A one-dimensional mixture of four Bose gases with contact repulsion

Spinless particles fill an infinite line, with ħ = 1, total density 1 and pair potentials λc δ(x − x′). We bound the ground-state energy per particle, E, at λ = 0.05, 0.2, 0.5 and 2.

Species | Density | Mass | c with A | c with B | c with C | c with D
A (boson) | 0.1 | 1 | 3 | 2 | 0 | 0
B (boson) | 0.3 | 1 | 2 | 4 | 2 | 3
C (boson) | 0.2 | 1 | 0 | 2 | 4 | 3
D (boson) | 0.4 | 1 | 0 | 3 | 3 | 3

Bounds on E and e(γ) are rounded outwards (lower ones down, upper ones up). Gaps come from the printed numbers.

A Lieb–Liniger gas of density n, inverse mass μ and coupling g has the energy density μn³e(γ)/2, with γ = g/(μn). Here e rises from γ at weak coupling to π²/3, and is enclosed from its integral equation, at the unrounded γ. The lowest state of any symmetry is bosonic, so this is a lower bound for any set of species that share μ and g. Split H into such pieces, where the μ's of those that hold a species add to at most its 1/mass, and the g's of those that hold a pair to at most its λc. The pieces' energies add to a lower bound.

λ | Piece | n | μ | g | γ | e(γ) ≥ | Energy
0.05 | BCD | 0.9 | 0.6 | 0.1 | 0.185 | 0.1535 | 0.03357
0.05 | AB | 0.4 | 0.13 | 0.05 | 0.962 | 0.6201 | 0.00258
0.05 | BD | 0.7 | 0.264 | 0.05 | 0.271 | 0.2155 | 0.00976
0.05 | A | 0.1 | 0.87 | 0.1 | 1.15 | 0.7101 | 0.00031
0.05 | C | 0.2 | 0.4 | 0.1 | 1.25 | 0.7557 | 0.00121
So E ≥ 0.0474. Unused coupling: AB 0.05, CD 0.05.
0.2 | BCD | 0.9 | 0.66 | 0.4 | 0.673 | 0.4678 | 0.11254
0.2 | AB | 0.4 | 0.15 | 0.26 | 4.33 | 1.650 | 0.00792
0.2 | BD | 0.7 | 0.19 | 0.14 | 1.05 | 0.6646 | 0.02166
0.2 | CD | 0.6 | 0.149 | 0.056 | 0.626 | 0.4410 | 0.00710
0.2 | A | 0.1 | 0.85 | 0.34 | 4.00 | 1.584 | 0.00067
0.2 | C | 0.2 | 0.191 | 0.344 | 9.01 | 2.235 | 0.00171
0.2 | D | 0.4 | 0.001 | 0.004 | 10.0 | 2.310 | 0.00007
So E ≥ 0.1516. Unused coupling: AB 0.14, BD 0.06, CD 0.144.
0.5 | BCD | 0.9 | 0.71 | 1 | 1.56 | 0.8884 | 0.2299
0.5 | AB | 0.4 | 0.095 | 0.6 | 15.8 | 2.601 | 0.0079
0.5 | BD | 0.7 | 0.195 | 0.4 | 2.93 | 1.333 | 0.0446
0.5 | CD | 0.6 | 0.0946 | 0.1 | 1.76 | 0.9644 | 0.0099
0.5 | A | 0.1 | 0.905 | 0.9 | 9.94 | 2.306 | 0.0010
0.5 | C | 0.2 | 0.1954 | 0.9 | 23.0 | 2.788 | 0.0022
So E ≥ 0.295. Unused coupling: AB 0.4, BD 0.1, CD 0.4.
2 | BCD | 0.9 | 0.83 | 4 | 5.35 | 1.825 | 0.5521
2 | BD | 0.7 | 0.168 | 2 | 17.0 | 2.641 | 0.0761
2 | A | 0.1 | 1 | 6 | 60.0 | 3.081 | 0.0015
2 | B | 0.3 | 0.002 | 2 | 3330 | 3.285 | 0.0001
2 | C | 0.2 | 0.17 | 4 | 118 | 3.180 | 0.0022
So E ≥ 0.632. Unused coupling: AB 4, CD 2.

From above, a group of species shares one Lieb–Liniger wavefunction, with μ averaged over its particles and g over its pairs. Groups that overlap are independent, and add the mean field λc n n′ for each two of their species. Separate domains divide the line; n is then the density inside one, and its energy is weighted by its share.

λ | Group | Domain (share) | n | μ | g | γ | e(γ) ≤ | Energy
0.05 | A | 1 (0.45) | 2/9 | 1 | 0.15 | 0.675 | 0.4688 | 0.00116
0.05 | D | 1 (0.45) | 8/9 | 1 | 0.15 | 0.169 | 0.1412 | 0.02231
0.05 | B | 2 (0.55) | 6/11 | 1 | 0.2 | 0.367 | 0.2811 | 0.01254
0.05 | C | 2 (0.55) | 4/11 | 1 | 0.2 | 0.550 | 0.3963 | 0.00524
Mean field adds 0.01091, so E ≤ 0.0522.
0.2 | A | 1 (0.45) | 2/9 | 1 | 0.6 | 2.70 | 1.271 | 0.00314
0.2 | D | 1 (0.45) | 8/9 | 1 | 0.6 | 0.675 | 0.4688 | 0.07408
0.2 | BC | 2 (0.55) | 10/11 | 1 | 0.608 | 0.669 | 0.4653 | 0.09614
So E ≤ 0.1734.
0.5 | A | 1 (0.45) | 2/9 | 1 | 1.5 | 6.75 | 2.014 | 0.0050
0.5 | D | 1 (0.45) | 8/9 | 1 | 1.5 | 1.69 | 0.9365 | 0.1480
0.5 | BC | 2 (0.55) | 10/11 | 1 | 1.52 | 1.67 | 0.9306 | 0.1923
So E ≤ 0.346.
2 | A | 1 (0.45) | 2/9 | 1 | 6 | 27.0 | 2.855 | 0.0070
2 | D | 1 (0.45) | 8/9 | 1 | 6 | 6.75 | 2.014 | 0.3183
2 | BC | 2 (0.55) | 10/11 | 1 | 6.08 | 6.69 | 2.007 | 0.4147
So E ≤ 0.740.

Method | λ = 0.05 | λ = 0.2 | λ = 0.5 | λ = 2
E ≥, pieces of one species (0.03 s per λ) | 0.0184 | 0.0519 | 0.086 | 0.134
E ≥, pieces of up to two species (0.08 s) | 0.0373 | 0.1159 | 0.214 | 0.399
E ≥, pieces of up to three species (0.08 s) | 0.0474 | 0.1516 | 0.295 | 0.632
E ≥, pieces of up to four species (0.08 s) | 0.0474 | 0.1516 | 0.295 | 0.632
E ≤, all independent | 0.0575 | 0.2080 | 0.477 | 1.695
E ≤, one group | 0.0555 | 0.1885 | 0.388 | 0.900
E ≤, all apart | 0.0726 | 0.2397 | 0.477 | 1.015
E ≤, best grouping | 0.0522 | 0.1734 | 0.346 | 0.740
best gap/upper bound | 9.2% | 13% | 15% | 15%